Barta's bound for the XXZ model on a ring of 7

For 7 spins 1/2, H = Σ (−SᵢˣSⱼˣ − SᵢʸSⱼʸ − 0.5 SᵢᶻSⱼᶻ) over 7 bonds: 1–2, 1–7, 2–3, 3–4, 4–5, 5–6, 6–7. Bound the lowest energy E with total Sᶻ = 1/2, and the step from E to the lowest energy with Sᶻ = 3/2.

Bounds are rounded outwards (lower ones down, upper ones up) unless marked “about”, and the stars' minima are rounded down. Errors and the step's range come from the printed bounds.

Every exchange element is −1/2, though the graph has odd loops, so E ≥ min Hψ/ψ for any ψ > 0 on the 35 configurations with 3 spins down. If a counts antiparallel bonds, ψ = 1 has Hψ/ψ = −0.875 − 0.25a. As a is at most 6 and averages 7×2×3×4/(7×6) = 4, −2.375 ≤ E ≤ −1.875.

Take ψ = tᵃ with t = 1.09. Exchanging an antiparallel bond's spins adds −½t^(the change in a) to the diagonal energy. The worst configuration at each a:
a | configurations | down spins of the worst | Hψ/ψ
6 | 7 | {1,3,5} | 0.625 − ½(2 + 4t⁻²) ≥ −2.059
4 | 21 | {1,2,5} | 0.125 − ½(2t² + 2) ≥ −2.064
2 | 7 | {1,2,3} | −0.375 − ½(2t²) ≥ −1.564
So E ≥ −2.064. Raising t worsens the row a = 4, and lowering it a = 6. Numerically, those values of a hold 59% and 33% of the true state's weight.

For comparison, a star of d bonds with Sᶻ = m has its lowest level at −Δ/4 − ½√((d+1)²/4 + (Δ² − 1)m²) if |m| ≤ (d − 1)/2, where Δ = −0.5 is the zz coupling. Its polarized states, at Δd/4, lie higher. H is half the sum of the stars of 2 bonds around every site, with the minima 0.125 − ½√(1.5² − 0.75×0.5²), so E ≥ ½(−7×0.594) = −2.079.

The eigenvector certifies −1.945669 ≤ E ≤ −1.945668. Barta's and Rayleigh's bounds, each optimized, with parameters counted after symmetry and errors relative to that upper end:
  tᵃ (1 parameter): −2.062 (6.0%) and −1.935 (0.55%)
  + pairs at distance 2 (2 parameters): −1.9474 (0.089%) and −1.945663 (<0.001%)
  + all pairs (2 parameters): −1.9474 (0.089%) and −1.945663 (<0.001%)
Rayleigh's best t is about 1.158, and at its unrounded value Barta's bound is about −2.2.

With 2 spins down, such functions give [−1.748285, −1.748284]. So by them alone the step lies between −1.748285 + 1.945663 = 0.197378 and −1.748284 + 1.9474 = 0.199116. That sector's eigenvector certifies [−1.748285, −1.748284], and the two eigenvectors narrow the difference to [0.197383, 0.197385].